A stack of six layers of electrons

Fermions with the Coulomb interaction fill parallel planes, each with density 1/(πr_s²) and a neutralizing background in that plane, with no tunnelling. In Hartree units, we bound the ground-state energy per particle, ε, for d = 0.5, 1 and 3.

Layer | Height z | Charge | r_s | Flavours | Principal masses
1 | 0 | −1 | 1 | 1 | 2, 4
2 | d | −1 | 0.8 | 4 | 1, 4
3 | 2d | −1 | 1 | 2 | 0.5
4 | 3d | −1 | 0.8 | 2 | 1, 4
5 | 4d | −1 | 1.5 | 2 | 1
6 | 5d | −1 | 0.6 | 2 | 1, 2

Bounds on ε are rounded outwards (lower ones down, upper ones up). Gaps and the trial's gain come from the printed numbers.

A layer with ν flavours has kinetic energy at least t = 1/(ν m r_s²), and its Fermi sea has the exchange energy −8/(3π√ν r_s), with m the masses' geometric mean and exchange reduced by the ellipse. From above, each layer is independently a sea, a polarized sea or a crystal (a polarized determinant of Gaussians on a triangular lattice). Let x be its share of the particles.

Layer | Share x | t | Exchange | Best state | Kinetic | Potential
1 | 144/1202 | 0.3536 | −0.842 | sea | 0.3536 | −0.8425
2 | 225/1202 | 0.1953 | −0.515 | sea | 0.1953 | −0.5150
3 | 144/1202 | 1.0000 | −0.600 | sea | 1.0000 | −0.6002
4 | 225/1202 | 0.3906 | −0.728 | sea | 0.3906 | −0.7283
5 | 64/1202 | 0.2222 | −0.400 | sea | 0.2222 | −0.4001
6 | 400/1202 | 0.9821 | −0.993 | sea | 0.9821 | −0.9929
So Σxt = 0.6105 and ε ≤ −0.146.

From below (Onsager, Lieb–Narnhofer), smear each charge of layer i, and its background, over a ball of radius Rᵢ, and let zᵢⱼ be the layers' distances. By Newton's theorem that can only lower repulsion. The smeared energy is positive, once the self-energies 3x/(5R) are added. A sheet's potential is −2πn|z|, so unsmearing the backgrounds costs xᵢ⟨|zᵢⱼ + h − h′| − zᵢⱼ⟩/r_s,j² for each ordered pair of layers, h and h′ being heights in their balls. Within a layer that's 18xR/(35r_s²). For hollow shells 3/5 and 18/35 become 1/2 and 2/3.

d = 0.5 | 1 | 2 | 3 | 4 | 5 | 6
R | 0.77 | 0.66 | 0.66 | 0.69 | 0.67 | 0.62
R/r_s | 0.77 | 0.83 | 0.66 | 0.86 | 0.45 | 1.0
self-energy | 0.0934 | 0.1702 | 0.1089 | 0.1628 | 0.0477 | 0.3220
own background | 0.0474 | 0.0993 | 0.0407 | 0.1038 | 0.0082 | 0.2947
The overlap 1–2 (0.77 + 0.66 > 0.5) costs 0.0229, 3–4 (0.66 + 0.69 > 0.5) costs 0.0186, 2–3 (0.66 + 0.66 > 0.5) costs 0.0171, 5–6 (0.67 + 0.62 > 0.5) costs 0.0124 and 4–5 (0.69 + 0.67 > 0.5) costs 0.0085. The remaining overlaps 1–3, 2–4, 3–5 and 4–6 together cost 0.0015. So ε ≥ 0.6105 − 0.9050 − 0.5941 − 0.0810, which certifies −0.970.

d = 1 | 1 | 2 | 3 | 4 | 5 | 6
R | 0.95 | 0.79 | 0.89 | 0.81 | 0.99 | 0.64
R/r_s | 0.95 | 0.99 | 0.89 | 1.0 | 0.66 | 1.1
self-energy | 0.0757 | 0.1422 | 0.0808 | 0.1387 | 0.0323 | 0.3120
own background | 0.0585 | 0.1188 | 0.0548 | 0.1218 | 0.0120 | 0.3043
The overlap 1–2 (0.95 + 0.79 > 1) costs 0.0040, 3–4 (0.89 + 0.81 > 1) costs 0.0034, 2–3 (0.79 + 0.89 > 1) costs 0.0031, 4–5 (0.81 + 0.99 > 1) costs 0.0023 and 5–6 (0.99 + 0.64 > 1) costs 0.0020. So ε ≥ 0.6105 − 0.7817 − 0.6702 − 0.0148, which certifies −0.857.

d = 3 | 1 | 2 | 3 | 4 | 5 | 6
R | 1.08 | 0.86 | 1.08 | 0.86 | 1.62 | 0.65
R/r_s | 1.1 | 1.1 | 1.1 | 1.1 | 1.1 | 1.1
self-energy | 0.0666 | 0.1306 | 0.0666 | 0.1306 | 0.0197 | 0.3072
own background | 0.0665 | 0.1294 | 0.0665 | 0.1294 | 0.0197 | 0.3090
No two layers' balls overlap. So ε ≥ 0.6105 − 0.7213 − 0.7205, which certifies −0.832.

ε ≥ | d = 0.5 | d = 1 | d = 3
equal shells | −1.042 (R = 0.53) | −0.934 (R = 0.62) | −0.927 (R = 0.65)
unequal shells | −1.038 | −0.913 | −0.888
unequal balls | −0.970 | −0.857 | −0.832
best gap/0.757, the trial's gain over Σxt | 109% | 94% | 91%